A wire network of seven cells at flux 1/10 per square

· · 1 1 · ·
2 3 3 3 4 4
5 6 3 · · ·
7 6 6 · · ·

Equal digits mark the unit squares of one cell, and thin wires follow the cells' outlines. With f = 1/10 flux quanta per square, bound the lowest eigenvalue λ of (−i d/ds − a)², where a is the vector potential along a wire and junctions are Kirchhoff. In a superconductor, λ sets the Little–Parks shift of Tc.

Bounds are rounded outwards (lower ones down, upper ones up). Percentages come from the printed bounds.

From the picture's lower left corner, the junctions are at A(1, 3), B(2, 3), C(4, 3), D(0, 2), E(1, 2), F(4, 2), G(0, 1), H(1, 1), I(3, 1), J(1, 0). A ring of length P whose flux is δ from an integer costs at least (2πδ/P)². Share out each wire's kinetic energy among rings:

cells enclosed | wires | P | flux | level | share | share×level ≥
1 | BC BC′ | 6 | 1/5 | π²/225 | 1/2 | 0.0219
2 | AD AE DE | 4 | 1/10 | π²/400 | 1/6 | 0.0041
4 | CF CF′ | 6 | 1/5 | π²/225 | 1/2 | 0.0219
7 | GH GJ HJ | 4 | 1/10 | π²/400 | 1/6 | 0.0041
1, 3 | AB AE BC′ CF EI FI | 12 | 3/5 | π²/225 | 1/6 | 0.0073
2, 3 | AB AD BC CF DE EI FI | 12 | 1/2 | π²/144 | 1/6 | 0.0114
3, 4 | AB AE BC CF′ EI FI | 14 | 3/5 | 4π²/1225 | 1/6 | 0.0053
3, 6 | AB AE BC CF EH FI HJ IJ | 12 | 7/10 | π²/400 | 1/6 | 0.0041
5, 6 | DE DG EI GH HJ IJ | 10 | 2/5 | 4π²/625 | 1/3 | 0.0210
6, 7 | EH EI GH GJ IJ | 10 | 2/5 | 4π²/625 | 1/6 | 0.0105
2, 5, 7 | AD AE DG EH GJ HJ | 8 | 3/10 | 9π²/1600 | 1/3 | 0.0185
1, 2, 3, 4, 5, 6, 7 | AB AD BC′ CF′ DG FI GJ IJ | 20 | 7/5 | π²/625 | 1/3 | 0.0052

No wire's shares may exceed 1 in all, and each wire collects share×level from every ring through it. The phase θ is for later.

wire | cells beside it | ℓ | θ = 2πf∫x dy | share used | cost per probability
AB | 3 | 1 | 0 | 1 | 0.0073 + 0.0114 + 0.0053 + 0.0041 + 0.0052 = 0.0333
AD | 2 | 2 | 0 | 1 | 0.0041 + 0.0114 + 0.0185 + 0.0052 = 0.0392
AE | 2, 3 | 1 | −π/5 | 1 | 0.0041 + 0.0073 + 0.0053 + 0.0041 + 0.0185 = 0.0393
BC | 1, 3 | 2 | 0 | 1 | 0.0219 + 0.0114 + 0.0053 + 0.0041 = 0.0427
BC′ | 1 | 4 | −2π/5 | 1 | 0.0219 + 0.0073 + 0.0052 = 0.0344
CF | 3, 4 | 1 | −4π/5 | 1 | 0.0219 + 0.0073 + 0.0114 + 0.0041 = 0.0447
CF′ | 4 | 5 | −6π/5 | 1 | 0.0219 + 0.0053 + 0.0052 = 0.0324
DE | 2, 5 | 1 | 0 | 2/3 | 0.0041 + 0.0114 + 0.0210 = 0.0365
DG | 5 | 1 | 0 | 1 | 0.0210 + 0.0185 + 0.0052 = 0.0447
EH | 5, 6 | 1 | −π/5 | 2/3 | 0.0041 + 0.0105 + 0.0185 = 0.0331
EI | 3, 6 | 3 | −2π/5 | 1 | 0.0073 + 0.0114 + 0.0053 + 0.0210 + 0.0105 = 0.0555
FI | 3 | 2 | −3π/5 | 1 | 0.0073 + 0.0114 + 0.0053 + 0.0041 + 0.0052 = 0.0333
GH | 5, 7 | 1 | 0 | 2/3 | 0.0041 + 0.0210 + 0.0105 = 0.0356
GJ | 7 | 2 | 0 | 1 | 0.0041 + 0.0105 + 0.0185 + 0.0052 = 0.0383
HJ | 6, 7 | 1 | −π/5 | 1 | 0.0041 + 0.0041 + 0.0210 + 0.0185 = 0.0477
IJ | 6 | 3 | −3π/5 | 1 | 0.0041 + 0.0210 + 0.0105 + 0.0052 = 0.0408

The cheapest wire bounds the whole, so λ ≥ 0.0324, set by CF′. From above, London's trial state has constant modulus. If its phase winds (0, 0, 1, 0, 0, 0, 0) times around the cells, its loop currents 2πj obey Kirchhoff's equations, with lengths as resistances and winding − flux as the source:

6j₁ − 2j₃ = −1/5
4j₂ − j₃ − j₅ = −1/10
−2j₁ − j₂ + 10j₃ − j₄ − 3j₆ = 1 − 2/5
−j₃ + 6j₄ = −1/5
−j₂ + 4j₅ − j₆ − j₇ = −1/10
−3j₃ − j₅ + 8j₆ − j₇ = −3/10
−j₅ − j₆ + 4j₇ = −1/10

Thus j ≈ (−0.01998, −0.02810, 0.04006, −0.02666, −0.05246, −0.03489, −0.04684), and Σj×(right side) ≈ 0.05657. Times 4π², over the total length 31, this gives λ ≤ 0.07205. The windings (0, 0, 0, 0, 0, 1, 0) give the next-lowest value, 0.1114.

Solving on each wire gives an exact count. The levels below k² number Σ⌊kℓ/π⌋ plus the negative pivots of the Hermitian matrix with diagonal Σ cot kℓ and off-diagonals −Σexp(iθ)/sin kℓ.

Here every kℓ is below π, so only the pivots count.

k | pivots, A to J | count
0.253 | 9.54, 4.62, 5.07, 8.88, 7.29, 1.93, 6.89, 5.48, 1.82, 0.0069 | 0
0.2531 | 9.54, 4.62, 5.06, 8.88, 7.29, 1.93, 6.88, 5.47, 1.82, −0.00036 | 1

The count gives 0.064009 ≤ λ ≤ 0.064060. The rings reach 51% of that upper bound, and London's exceeds it by 12%.

The three methods at this and other fields:

flux f | rings' bound, best shares | λ | London's bound | windings
1/16 | 0.0265 | 0.0498 to 0.0499 | 0.0539 | (0, 0, 0, 0, 0, 0, 0)
1/10 | 0.0346 | 0.064009 to 0.064060 | 0.0721 | (0, 0, 1, 0, 0, 0, 0)
1/8 | 0.0505 | 0.0836 to 0.0837 | 0.0912 | (0, 0, 1, 0, 0, 0, 0)
3/16 | 0.0461 | 0.117 to 0.118 | 0.128 | (0, 0, 1, 0, 0, 1, 0)
1/4 | 0.0550 | 0.136 to 0.137 | 0.198 | (1, 0, 1, 0, 0, 1, 0)
3/8 | 0.0505 | 0.0986 to 0.0987 | 0.223 | (1, 0, 1, 1, 1, 1, 0)
1/2 | 0.0218 | 0.0415 to 0.0416 | 0.221 | (1, 0, 2, 1, 1, 2, 0)